Ising model on the pyrochlore lattice, with J₁, J₃, J₃′, J₄, J₅ and J₆

The infinite pyrochlore lattice has sites (0,0,0), (1,1,0), (1,0,1), (0,1,1), repeated with periods (2,2,0), (2,0,2) and (0,2,2), with metric R² = x² + y² + z². Each site has a spin σ = ±1, and H = Σ J σᵢσⱼ, counting each pair once, with couplings labelled by symmetry class.

class | R² | example | pairs per site
1 | 2 | (0,0,0) to (1,1,0) | 3
3 | 8 | (0,0,0) to (−2,2,0), no site at its midpoint | 3
3′ | 8 | (0,0,0) to (2,2,0), a site at its midpoint | 3
4 | 10 | (0,0,0) to (−3,1,0) | 6
5 | 14 | (0,0,0) to (3,2,1) | 12
6 | 16 | (0,0,0) to (4,0,0) | 3

Bound the ground-state energy per site, E₀, for (J₁, J₃, J₃′, J₄, J₅, J₆) = (−20, 3, −3, 16, −16, 14) and (5, −1, 1, 1, 1, 1).

With spatial averages C = ⟨σᵢσⱼ⟩, the energy per site is E = 3J₁C₁ + 3J₃C₃ + 3J₃′C₃′ + 6J₄C₄ + 12J₅C₅ + 3J₆C₆. An inequality that holds in every state of a small cluster can be averaged over all the cluster's symmetry images. That makes it a linear constraint on these moments in any configuration, periodic or not. Below, a, b, c, … are the values on a cluster's sites, in order, and brackets give the classes of their pairs. Each step adds a constraint that the last optimum violates, and minimizes E again. The steps were picked from a wider search, with the final certificate known.

For (−20, 3, −3, 16, −16, 14), E = −60C₁ + 9C₃ − 9C₃′ + 96C₄ − 192C₅ + 42C₆. Term by term, E ≥ −408 at the moments (C₁, C₃, C₃′, C₄, C₅, C₆) = (1, −1, 1, −1, 1, −1).
On the triangle a (3,0,−1), b (0,0,0), c (2,3,1) [ab in class 4; ac, bc in 5], ⟨(a+b−c)²⟩ = 3 + 2C₄ − 4C₅ ≥ 1, as the sum is odd, so L₁ = 1 + C₄ − 2C₅ ≥ 0. It was −2 at the last optimum; now linear programming gives E ≥ −216 at (1, −1, 1, −1, 0, −1).
On the equilateral triangle a (0,0,0), b (−2,2,0), c (−2,0,2) [all pairs in class 3], (a+b+c)² ≥ 1 gives L₂ = 1 + 3C₃ ≥ 0. It was −2; now E ≥ −210 at (1, −1/3, 1, −1, 0, −1).
On (3,−1,0), (0,0,0), (0,1,1) [bc in 1; ab in 4; ac in 5], (a+b−c)² ≥ 1 gives L₃ = 1 − C₁ + C₄ − C₅ ≥ 0. It was −1, but (1, −1/3, 1, 1, 1, −1) still reaches −210.
On (0,0,0), (4,0,0), (2,3,1) [ac, bc in 5; ab in 6], (a+b−c)² ≥ 1 gives L₄ = 1 − 2C₅ + C₆ ≥ 0. It was −2; now E ≥ −150 at (0, −1/3, 1, −1, 0, −1).
On (0,0,0), (−3,1,0), (0,2,2) [ac in 3′; ab in 4; bc in 5], (a+b−c)² ≥ 1 gives L₅ = 1 − C₃′ + C₄ − C₅ ≥ 0. It was −1; now E ≥ −141 at (0, −1/3, 0, −1, 0, −1).
On (3,−1,0), (0,0,0), (2,2,0) [bc in 3′; ab, ac in 4], (a+b+c)² ≥ 1 gives L₆ = 1 + C₃′ + 2C₄ ≥ 0. It was −1; now E ≥ −138 at (1/5, −1/3, 1/5, −3/5, 1/5, −3/5).
On a (2,−2,0), b (3,−1,0), c (0,0,0), d (1,1,0), e (0,1,1) [ab, cd, ce, de in 1; ac, bd in 3; ad, bc in 4; ae, be in 5], ⟨(a+b+c+d−e)²⟩ = 5 + 4C₃ + 4C₄ − 4C₅ ≥ 1, so L₇ = 1 + C₃ + C₄ − C₅ ≥ 0. It was −2/15; now E ≥ −684/5 at (1/5, −1/5, 1/5, −3/5, 1/5, −3/5).
On a (3,1,−2), b (0,3,−1), c (0,0,0), d (1,0,1), e (3,2,1), add these lines, whose means follow the arrows:
  −cd → −C₁
  de → C₃
  ae + bc → 2C₄
  ad − (ab + ac + bd + be + ce) → −4C₅
Over 2⁵ states the least sum is −2, so L₈ = 2 − C₁ + C₃ + 2C₄ − 4C₅ ≥ 0. It was −2/5; now E ≥ −666/5 at (1/5, 1/5, 1/5, −3/5, 1/5, −3/5).
On a (0,−1,−1), b (0,0,0), c (−3,1,0), d (−3,0,1), e (0,1,1), f (0,2,2), add:
  2(be + cd) − (ab + ef) → 2C₁
  −(ae + bf) → −2C₃′
  2(bc + bd + ce + de) → 8C₄
  −(ac + ad + cf + df) → −4C₅
Over 2⁶ states the least sum is −4, so L₉ = 2 + C₁ − C₃′ + 4C₄ − 2C₅ ≥ 0. It was −4/5; now E ≥ −130 at (1/3, 1/3, 1/3, −1/3, 1/3, −1/3).
The certificate is E + 130 = 2L₁ + 55L₃ + 42L₄ + 5L₅ + 9L₈ + 4L₉, in which no term is negative. From above, a search of periodic cells suggests σ = +1 only where x + y − z ≡ 0 mod 3 (12-site cell). Per cell 12 of 36, 12 of 36, 12 of 36, 48 of 72, 48 of 144 and 24 of 36 pairs are antiparallel, which matches the optimum, so E₀ = −130.
Relative to the ordering energy (a uniformly random configuration’s energy minus this one’s), 130, the gap went 214%, 66%, 62%, 62%, 15%, 8.5%, 6.2%, 5.2%, 2.5%, 0, and dropping one constraint reopens it to 0.62% (L₁), 34% (L₃), 52% (L₄), 2.2% (L₅), 4.6% (L₈) or 2.5% (L₉). For general couplings the multipliers are J₁ − 5J₃ + J₃′ − 2J₄ − 8J₅ − 4J₆ on L₁, (J₃′ + 4J₄ + 4J₅ + 2J₆ − 5J₁ − 5J₃)/2 on L₃, 3J₆ on L₄, (−J₁ − J₃ − 7J₃′ − 4J₄ − 4J₅ − 2J₆)/2 on L₅, 3J₃ on L₈ and (J₁ + J₃ + J₃′ + 4J₄ + 4J₅ + 2J₆)/2 on L₉. Varying J₃ alone, the proof holds for 0 ≤ J₃ ≤ 17/5.

For (5, −1, 1, 1, 1, 1), E = 15C₁ − 3C₃ + 3C₃′ + 6C₄ + 12C₅ + 3C₆. With L₁ to L₉, E ≥ −36 at (−1, 1, −1, 0, −1, −1).
On (0,0,0), (1,1,0), (1,0,1) [all pairs in class 1], (a+b+c)² ≥ 1 gives L₁₀ = 1 + 3C₁ ≥ 0. It was −2; now E ≥ −26 at (−1/3, 1, −1, 0, −1, −1).
On (3,1,−2), (0,0,0), (2,3,1) [all pairs in class 5], (a+b+c)² ≥ 1 gives L₁₁ = 1 + 3C₅ ≥ 0. It was −2; now E ≥ −18 at (−1/3, 1, −1, 0, −1/3, −1).
On the sites of L₄, (a+b+c)² ≥ 1 gives L₁₂ = 1 + 2C₅ + C₆ ≥ 0. It was −2/3; now E ≥ −16 at (−1/3, 1, −1, 0, −1/3, −1/3).
On a (2,0,−2), b (3,0,−1), c (0,3,−1), d (0,0,0), e (4,0,0), f (3,3,0), g (1,0,1), k (2,3,1), l (2,0,2), m (1,3,2), add:
  4(gl + km) + 2(dg + fk) → 12C₁
  el − bg − 2(ad + ck) → −4C₃
  4fm + 2dl → 6C₃′
  4(gm + lm) + 2(ag + gk + kl) + ef + eg − (bd + bf + bl) − 2(cd + cm) → 9C₄
  4(dk + dm + fg + fl) + 2(ac + af) + ek − bk → 20C₅
  2al + de → 3C₆
  2df − 2ak → 0, in a further class 7′, with R² = 18
  em − bm → 0, in a further class 8, with R² = 22
Over 2¹⁰ states the least sum is −14, so L₁₃ = 14 + 12C₁ − 4C₃ + 6C₃′ + 9C₄ + 20C₅ + 3C₆ ≥ 0. It was −23/3; now E ≥ −144/11 at (−1/3, 1, 1/11, −13/33, 0, −1).
On a (2,0,−2), b (3,1,−2), c (0,2,−2), d (1,3,−2), e (0,0,0), f (3,3,0), g (1,0,1), k (0,1,1), l (3,2,1), m (2,3,1), o (2,0,2), p (3,1,2), r (0,2,2), s (1,3,2), add:
  4(go + kr + lp + ms) + 2(eg + ek + fl + fm + gk + lm) → 28C₁
  −2(ac + bd + or + ps) → −8C₃
  4(gm + kl) + 2(ag + bl + ck + dm + gs + kp + lr + mo) → 24C₄
  4(el + em + fg + fk) + 3(af + be + cf + de + ep + es + fo + fr) + 2(ak + al + bg + bm + cg + cm + dk + dl) → 56C₅
  3(ao + bp + cr + ds) → 12C₆
Over 2¹⁴ states the least sum is −32, so L₁₄ = 8 + 7C₁ − 2C₃ + 6C₄ + 14C₅ + 3C₆ ≥ 0. It was −56/33; now E ≥ −38/3 at (−1/3, 1, −1/3, −1/9, 0, −1).
On a (0,−1,−1), b (−1,0,−1), c (2,1,−1), d (1,2,−1), e (−1,−1,0), f (0,0,0), g (1,1,0), k (2,2,0), l (2,−1,1), m (1,0,1), o (1,−1,2), p (2,0,2), r (0,2,2), add:
  6af + 5(bf + ef) + 4(ab + ae + be + gk + mp) + 3(cg + dg + lm + mo) + 2(cd + ck + dk + fg + fm + gm + lo + lp + op) → 66C₁
  −(bd + eo) − 2(ac + al + kp + kr + pr) → −12C₃
  4fr + 2(bm + eg) + dm + fk + fp + go → 12C₃′
  ad + ao − (dr + or) → 0, in class 4
  5(br + er) + 2(ak + ap + bl + bo + ce + de + dp + ko) + bk + cr + ep + lr → 30C₅
  df + fo − (gr + mr) → 0, in a further class 2, with R² = 6
Over 2¹³ states the least sum is −32, so L₁₅ = 16 + 33C₁ − 6C₃ + 6C₃′ + 15C₅ ≥ 0. It was −3; now E ≥ −123/10 at (−1/3, 13/30, −2/5, −3/10, 0, −1).
On a (3,0,−1), b (1,2,−1), c (3,−1,0), d (0,0,0), e (4,0,0), f (1,1,0), g (2,2,0), k (3,3,0), l (1,0,1), m (3,2,1), o (1,−1,2), p (2,0,2), r (3,1,2), s (0,2,2), t (4,2,2), u (1,3,2), v (3,0,3), w (1,2,3), add:
  6(bf + bg + df + dl + fg + fl + gk + gm + km + lo + lp + mr + mt + op + pr + pv + rt + rv) → 108C₁
  −4(fr + gp + lm) → −12C₃
  2(bl + bm + dg + dp + fk + fo + gt + kr + lv + mv + or + pt) → 24C₃′
  5(ap + ar + cg + cm + ef + el + fw + gw + lu + ms + pu + rs) → 60C₄
  2(ao + at + bc + be + ct + du + dw + eo + ks + kw + sv + uv) → 24C₅
  4(av + bw + ck + de + ou + st) → 24C₆
  4(bd + bk + do + kt + ov + tv) − (af + ag + cl + cp + em + er + fs + gu + ls + mu + pw + rw) − 2(fm + fp + gl + gr + lr + mp) → 0, in class 2
Over 2¹⁸ states the least sum is −60, so L₁₆ = 5 + 9C₁ − C₃ + 2C₃′ + 5C₄ + 2C₅ + 2C₆ ≥ 0. It was −41/15; now E ≥ −5347/493 at (−79/493, 1, −16/51, −91/1479, −93/493, −307/493).
On a (0,−1,−1), b (−1,0,−1), c (2,1,−1), d (1,2,−1), e (−1,−1,0), f (0,0,0), g (1,1,0), k (2,2,0), l (2,−1,1), m (1,0,1), o (−1,2,1), p (1,−1,2), r (2,0,2), s (0,2,2), add:
  7(ab + af + bf + ef + lm + lr + mp + mr) + 5(ae + lp) + 4(cg + dg + fg + fm + gk + gm) + 3(be + cd + ck + pr) → 102C₁
  −(bo + do + ks + rs) − 2al − 3(ac + cl) − 4(bd + ep + kr) → −24C₃
  3(bm + dm + fk + fr) + 2(eg + gp) + fs + mo → 18C₃′
  −(ap + el) − 2(bc + cr) − 3(ad + kl) → −12C₄
  3(ak + bk + bp + dl + dr + er) + 2(bs + de + es + kp + op + or) + ar + bl + ce + co + cp + cs → 36C₅
Over 2¹⁴ states the least sum is −48, so L₁₇ = 8 + 17C₁ − 4C₃ + 3C₃′ − 2C₄ + 6C₅ ≥ 0. It was −997/1479; now E ≥ −51628/4801 at (−3125/14403, 6427/14403, −5281/14403, −1141/14403, −3805/14403, −6793/14403).
The certificate is E + 51628/4801 = (1725/4801)L₁₂ + (669/4801)L₁₃ + (1719/4801)L₁₄ + (484/4801)L₁₅ + (2757/4801)L₁₆ + (657/4801)L₁₇. Take σ = −1 only at (2,−2,0), (0,0,0), (2,2,0), (3,−2,1), (0,1,1), (3,2,1), (1,4,1), (0,5,1), (1,−1,2), (1,3,2), (0,−1,3), (0,3,3), (0,0,4), (1,1,4), (1,5,4), (1,4,5), with periods (2,0,2), (4,0,−4), (0,8,0) (32-site cell). Per cell 64 of 96, 40 of 96, 48 of 96, 112 of 192, 224 of 384 and 56 of 96 pairs are antiparallel, and the moments are (−1/3, 1/6, 0, −1/6, −1/6, −1/6), so −51628/4801 ≤ E₀ ≤ −9. The gap, (1725/4801)·(1/2) + (669/4801)·4 + (1719/4801)·(3/2) + (484/4801)·(3/2) + (2757/4801)·(1/3) + (657/4801)·1 = 8419/4801, comes from L₁₂ = 1/2, L₁₃ = 4, L₁₄ = 3/2, L₁₅ = 3/2, L₁₆ = 1/3 and L₁₇ = 1. The search did not close it.
Relative to the ordering energy, 9, the gap went 300%, 189%, 100%, 78%, 45%, 41%, 37%, 21%, 19%, and dropping one constraint widens it to 22% (L₁₂), 23% (L₁₃), 33% (L₁₄), 21% (L₁₅), 37% (L₁₆) or 21% (L₁₇). The simpler choice of σ = −1 only at (0,0,0), (3,3,0), (1,0,1), (3,2,1), (1,2,3), (0,3,3), (1,1,4), (0,1,5), with periods (2,0,2), (0,4,0), (4,0,−4) (16-site cell) has moments (−1/3, 1/6, 0, −1/6, −1/6, 0), so the certificate's nonzero terms are L₁₂ = 2/3, L₁₃ = 9/2, L₁₄ = 2, L₁₅ = 3/2, L₁₆ = 2/3 and L₁₇ = 1, and it lies (1725/4801)·(2/3) + (669/4801)·(9/2) + (1719/4801)·2 + (484/4801)·(3/2) + (2757/4801)·(2/3) + (657/4801)·1 = 21639/9602 above the lower bound.

The searches whose results were kept took 3 s.